A lower bound worked in full for silacyclopropenylidene (C₂H₂Si) with C1–C2 at 1.5 Å, (4e, 4o)

The model geometry is planar C2v, with these bond lengths in Å: C1–C2 1.35; each Si–C 1.83; C1–H1, C2–H2 1.09. Angle: H1–C1–C2 136°. From there C1–C2 is set to 1.5 Å, with the other exactly given coordinates fixed. H is the Coulomb Hamiltonian of 4 electrons in the 4 natural orbitals of a ¹A₁ CASSCF/def2-SVP solution, with 12 inner orbitals (7 a₁, 1 b₁, 4 b₂) kept full.

Orbitals (C2v labels; main atomic weights):
1 (a₁): σ(C1–C2); C 2p 87%, C 2s 12%
2 (b₁): π(C–C, Si–C); C 2p 84%, Si 3p 15%
3 (a₂): π*(C1–C2); C 2p 100%
4 (b₂): σ*(C1–C2); C 2p 65%, C 2s 31%

With E_pq = Σ_σ a†_pσ a_qσ, and leaving out the constant energy of the nuclei and inner orbitals, H = Σ h_pq E_pq + ½ Σ (pq|rs)(E_pq E_rs − δ_qr E_ps). The integrals below, rounded to whole millihartrees (mEh), define this finite model, whose lower bounds say nothing about the continuum. Those not related to them by permutation symmetry are zero.
h₁₁ = −2053, h₂₂ = −1623, h₃₃ = −1457, h₄₄ = −1310
(11|11) = 621, (22|22) = 398, (33|33) = 484, (44|44) = 658, (11|22) = 432, (11|33) = 471, (11|44) = 618, (22|33) = 423, (22|44) = 445, (33|44) = 506
(12|12) = 30, (13|13) = 15, (14|14) = 157, (23|23) = 123, (24|24) = 21, (34|34) = 37
(12|34) = 30, (13|24) = 17, (14|23) = 106

Enclose its lowest singlet energy E by a trial state and a certificate short enough to check.

Energy bounds are rounded outwards (lower ones down, upper ones up), and floors on eigenvalues and the certificate's constant are rounded down. Gaps come from the printed energies.

The determinant Φ with occupations |2200⟩ has E₀ = 2h₁₁ + 2h₂₂ + (11|11) + (22|22) + 4(11|22) − 2(12|12) = −4665. These orthogonal functions have its spin:
E₃₂E₄₁Φ, with squared norm 4 and coupling to Φ −2(13|24) + 4(14|23) = 390
E₃₂²Φ/2, with coupling to Φ (23|23) = 123, lies −2h₂₂ + 2h₃₃ − (22|22) + (33|33) − 4(11|22) + 4(11|33) + 2(12|12) − 2(13|13) = 604 above it
E₄₁²Φ/2, with coupling to Φ (14|14) = 157
E₃₁²E₄₂²Φ/4, with coupling to Φ 0
On Φ and these, H − E₀ has the lower triangle [0; 390, 5382; 123, 364, 604; 157, 364, 0, 1593; 0, 390, 157, 123, 2223]. The coefficients 1, −0.06, −0.16, −0.08, 0.03 give E ≤ −4665 − 57.2649/1.0473 ≤ −4719.67. Full CI, which is numerically exact, gives E ≤ −4721.922, so the correlation energy E₀ − E is 56.922 mEh.

On 4 electrons, H is a sum over pairs of K = (h + h′)/3 + v, where h and h′ act on the pair's two electrons and v is their repulsion. A singlet has on average 3 singlet and 3 triplet pairs. Each costs at least K's lowest eigenvalue for its spin (the D condition). The normalized pair 11 has 2×(−2053)/3 + 621 = −747.7, and 12 has (−2053 − 1623)/3 + 432 ± 30. Here are K's blocks, as rounded lower triangles, each with a floor on its eigenvalues that was proved by exact elimination.
Singlet 11, 22, 33, 44: [−747.7; 30.0, −684.0; 15.0, 123.0, −487.3; 157.0, 21.0, 37.0, −215.3] ≥ −797.8
Singlet 12, 34: [−763.3; 123.0, −379.3] ≥ −799.4
Singlet 13, 24: [−684.0; 136.0, −511.7] ≥ −758.9
Singlet 14, 23: [−346.0; 47.0, −480.7] ≥ −495.5
Triplet 12, 34: [−823.3; −89.0, −453.3] ≥ −843.7
Triplet 13, 24: [−714.0; −76.0, −553.7] ≥ −744.4
Triplet 14, 23: [−660.0; 13.0, −726.7] ≥ −729.2
So E ≥ −3×799.4 − 3×843.7 = −4929.3, a gap of 364% of the correlation energy.

Holes give the Q condition. The full shell has the Fock elements F₁₁ = −2053 + 621 + 2×432 − 30 + 2×471 − 15 + 2×618 − 157 = 1408, F₂₂ = −1623 + 398 + 2×432 − 30 + 2×423 − 123 + 2×445 − 21 = 1201, F₃₃ = −1457 + 484 + 2×471 − 15 + 2×423 − 123 + 2×506 − 37 = 1652 and F₄₄ = −1310 + 658 + 2×618 − 157 + 2×445 − 21 + 2×506 − 37 = 2271, and the energy tr(h + F) = 89. Its 4 holes have −F for h and the same repulsion, and form 3 singlet and 3 triplet pairs.
Singlet 11, 22, 33, 44: [−317.7; 30.0, −402.7; 15.0, 123.0, −617.3; 157.0, 21.0, 37.0, −856.0] ≥ −902.1
Singlet 12, 34: [−407.7; 123.0, −764.7] ≥ −803.0
Singlet 13, 24: [−534.0; 136.0, −691.3] ≥ −769.8
Singlet 14, 23: [−451.3; 47.0, −405.0] ≥ −480.6
Triplet 12, 34: [−467.7; −89.0, −838.7] ≥ −859.0
Triplet 13, 24: [−564.0; −76.0, −733.3] ≥ −762.5
Triplet 14, 23: [−765.3; 13.0, −651.0] ≥ −766.8
So E ≥ 89 − 3×902.1 − 3×859.0 = −5194.3, a gap of 830%.

Subtracting squares first does better. Let γ_pq = ⟨E_pq⟩ and Γ_pq,rs = Σ_στ ⟨a†_pσ a†_qτ a_sτ a_rσ⟩ = Γ_qp,sr = Γ_rs,pq in a real state, so that ⟨H⟩ = Σ h_pq γ_pq + ½ Σ (pr|qs) Γ_pq,rs. ‖B‖² is ⟨B†B⟩ summed over any spin components, P†_pq = a†_p↑a†_q↓ + a†_q↑a†_p↓ (one term if p = q), and σ_pq = a†_p σ a_q with Pauli's matrices.
s₁ = ‖E₁₄ + 0.42E₂₃ + 0.18E₃₂ + 0.13E₄₁‖² = 0.0169γ₁₁ + 0.0324γ₂₂ + 0.1764γ₃₃ + γ₄₄ + 1.0169Γ₁₄,₄₁ + 0.2088Γ₂₃,₃₂ + 0.26Γ₁₁,₄₄ + 0.4692Γ₁₂,₄₃ + 0.8868Γ₁₃,₄₂ + 0.1512Γ₂₂,₃₃
s₂ = ‖P†₂₂ + 0.61P†₁₁ + 0.17P†₃₃ + 0.1P†₄₄‖² = 1.411 − 0.3721γ₁₁ − γ₂₂ − 0.0289γ₃₃ − 0.01γ₄₄ + 0.18605Γ₁₁,₁₁ + 0.5Γ₂₂,₂₂ + 0.01445Γ₃₃,₃₃ + 0.005Γ₄₄,₄₄ + 0.61Γ₁₁,₂₂ + 0.1037Γ₁₁,₃₃ + 0.061Γ₁₁,₄₄ + 0.17Γ₂₂,₃₃ + 0.1Γ₂₂,₄₄ + 0.017Γ₃₃,₄₄
s₃ = ‖E₁₂ + 0.71E₄₃ − 0.34E₃₄ − 0.21E₂₁‖² = 0.0441γ₁₁ + γ₂₂ + 0.5041γ₃₃ + 0.1156γ₄₄ + 1.0441Γ₁₂,₂₁ + 0.6197Γ₃₄,₄₃ − 0.42Γ₁₁,₂₂ + 1.5628Γ₁₃,₂₄ − 0.9782Γ₁₄,₂₃ − 0.4828Γ₃₃,₄₄
s₄ = ‖E₃₃ + 0.95E₂₂ − 0.95E₁₁ − 0.86E₄₄‖² = 0.9025γ₁₁ + 0.9025γ₂₂ + γ₃₃ + 0.7396γ₄₄ + 0.9025Γ₁₁,₁₁ − 1.805Γ₁₂,₁₂ − 1.9Γ₁₃,₁₃ + 1.634Γ₁₄,₁₄ + 0.9025Γ₂₂,₂₂ + 1.9Γ₂₃,₂₃ − 1.634Γ₂₄,₂₄ + Γ₃₃,₃₃ − 1.72Γ₃₄,₃₄ + 0.7396Γ₄₄,₄₄
s₅ = ‖σ₁₄ + 0.22σ₂₃ − 0.1σ₄₁ − 0.07σ₃₂‖² = 0.03γ₁₁ + 0.0147γ₂₂ + 0.1452γ₃₃ + 3γ₄₄ − 2.02Γ₁₄,₁₄ − 1.01Γ₁₄,₄₁ − 0.1066Γ₂₃,₂₃ − 0.0533Γ₂₃,₃₂ + 0.6Γ₁₁,₄₄ + 0.368Γ₁₂,₃₄ + 0.184Γ₁₂,₄₃ − 0.908Γ₁₃,₂₄ − 0.454Γ₁₃,₄₂ + 0.0924Γ₂₂,₃₃
s₆ = ‖E₂₄ + 0.96E₁₃‖² = 0.9216γ₃₃ + γ₄₄ + 0.9216Γ₁₃,₃₁ + Γ₂₄,₄₂ + 1.92Γ₁₄,₃₂
s₇ = ‖E₂₃ − 0.45E₁₄ + 0.11E₃₂ + 0.07E₄₁‖² = 0.0049γ₁₁ + 0.0121γ₂₂ + γ₃₃ + 0.2025γ₄₄ + 0.2074Γ₁₄,₄₁ + 1.0121Γ₂₃,₃₂ − 0.063Γ₁₁,₄₄ + 0.041Γ₁₂,₄₃ − 0.8846Γ₁₃,₄₂ + 0.22Γ₂₂,₃₃
s₈ = ‖E₃₄ + 0.54E₂₁ + 0.38E₁₂ + 0.11E₄₃‖² = 0.2916γ₁₁ + 0.1444γ₂₂ + 0.0121γ₃₃ + γ₄₄ + 0.436Γ₁₂,₂₁ + 1.0121Γ₃₄,₄₃ + 0.4104Γ₁₁,₂₂ + 1.1636Γ₁₃,₂₄ + 0.8788Γ₁₄,₂₃ + 0.22Γ₃₃,₄₄

In ⟨H⟩ − 392.5s₁ − 79s₂ − 66s₃ − 19s₄ − 77.2s₅ − 70s₆ − 99.2s₇ − 20s₈, these coefficients change:
constant: −1.411×79 ≥ −111.47
γ₁₁: −2053 − 0.0169×392.5 + 0.3721×79 − 0.0441×66 − 0.9025×19 − 0.03×77.2 − 0.0049×99.2 − 0.2916×20 ≈ −2058.93
γ₂₂: −1623 − 0.0324×392.5 + 79 − 66 − 0.9025×19 − 0.0147×77.2 − 0.0121×99.2 − 0.1444×20 ≈ −1645.09
γ₃₃: −1457 − 0.1764×392.5 + 0.0289×79 − 0.5041×66 − 19 − 0.1452×77.2 − 0.9216×70 − 99.2 − 0.0121×20 ≈ −1751.39
γ₄₄: −1310 − 392.5 + 0.01×79 − 0.1156×66 − 0.7396×19 − 3×77.2 − 70 − 0.2025×99.2 − 20 = −2065.08
Γ₁₁,₁₁: 310.5 − 0.18605×79 − 0.9025×19 ≈ 278.65
Γ₁₂,₁₂: 432 + 1.805×19 ≈ 466.3
Γ₁₂,₂₁: 30 − 1.0441×66 − 0.436×20 ≈ −47.63
Γ₁₃,₁₃: 471 + 1.9×19 = 507.1
Γ₁₃,₃₁: 15 − 0.9216×70 ≈ −49.51
Γ₁₄,₁₄: 618 − 1.634×19 + 2.02×77.2 ≈ 742.9
Γ₁₄,₄₁: 157 − 1.0169×392.5 + 1.01×77.2 − 0.2074×99.2 ≈ −184.74
Γ₂₂,₂₂: 199 − 0.5×79 − 0.9025×19 ≈ 142.35
Γ₂₃,₂₃: 423 − 1.9×19 + 0.1066×77.2 ≈ 395.13
Γ₂₃,₃₂: 123 − 0.2088×392.5 + 0.0533×77.2 − 1.0121×99.2 ≈ −55.24
Γ₂₄,₂₄: 445 + 1.634×19 ≈ 476.05
Γ₂₄,₄₂: 21 − 70 = −49
Γ₃₃,₃₃: 242 − 0.01445×79 − 19 ≈ 221.86
Γ₃₄,₃₄: 506 + 1.72×19 = 538.68
Γ₃₄,₄₃: 37 − 0.6197×66 − 1.0121×20 ≈ −24.14
Γ₄₄,₄₄: 329 − 0.005×79 − 0.7396×19 ≈ 314.55
Γ₁₁,₂₂: 30 − 0.61×79 + 0.42×66 − 0.4104×20 ≈ 1.32
Γ₁₁,₃₃: 15 − 0.1037×79 ≈ 6.81
Γ₁₁,₄₄: 157 − 0.26×392.5 − 0.061×79 − 0.6×77.2 + 0.063×99.2 ≈ 10.06
Γ₁₂,₃₄: 34 − 0.368×77.2 ≈ 5.59
Γ₁₂,₄₃: 212 − 0.4692×392.5 − 0.184×77.2 − 0.041×99.2 ≈ 9.57
Γ₁₃,₂₄: 60 − 1.5628×66 + 0.908×77.2 − 1.1636×20 ≈ 3.68
Γ₁₃,₄₂: 212 − 0.8868×392.5 + 0.454×77.2 + 0.8846×99.2 ≈ −13.27
Γ₁₄,₂₃: 60 + 0.9782×66 − 0.8788×20 ≈ 106.99
Γ₁₄,₃₂: 34 − 1.92×70 = −100.4
Γ₂₂,₃₃: 123 − 0.1512×392.5 − 0.17×79 − 0.0924×77.2 − 0.22×99.2 ≈ 21.27
Γ₂₂,₄₄: 21 − 0.1×79 = 13.1
Γ₃₃,₄₄: 37 − 0.017×79 + 0.4828×66 − 0.22×20 ≈ 63.12
Sharing each, unrounded, among its equal moments gives new integrals, and a new K.
Singlet 11, 22, 33, 44: [−815.31; 1.32, −812.02; 6.81, 21.27, −723.88; 10.06, 13.10, 63.12, −747.61] ≥ −816.98
Singlet 12, 34: [−816.01; 7.58, −757.62] ≥ −816.98
Singlet 13, 24: [−812.52; −4.79, −809.68] ≥ −816.10
Singlet 14, 23: [−816.51; 3.29, −792.27] ≥ −816.95
Triplet 12, 34: [−720.75; −1.99, −709.33] ≥ −721.09
Triplet 13, 24: [−713.49; 8.47, −711.68] ≥ −721.11
Triplet 14, 23: [−447.04; 103.69, −681.79] ≥ −721.04
So E ≥ −111.47 − 3×816.98 − 3×721.11 = −4725.74, a gap of 6.7%, and with the short trial state −4725.74 ≤ E ≤ −4719.67.

What each square buys, with the weights optimized afresh each time:
square | E ≥ with those up to it | E ≥ with all but it
s₁ | −4821.0 | −4867.8
s₂ | −4805.0 | −4768.2
s₃ | −4771.8 | −4772.1
s₄ | −4743.7 | −4757.2
s₅ | −4736.1 | −4743.7
s₆ | −4731.0 | −4736.1
s₇ | −4726.5 | −4731.0
s₈ | −4725.6 | −4726.5

A semidefinite program over all squares of aa, a†a† and a†a (DQG) certifies −4723.394 (a gap of 2.6%, in 0.02 s). Adding T1 and T2′, the sums of two squares of cubic operators whose three-electron terms cancel, gives −4722.062 (a gap of 0.25%, in 0.04 s).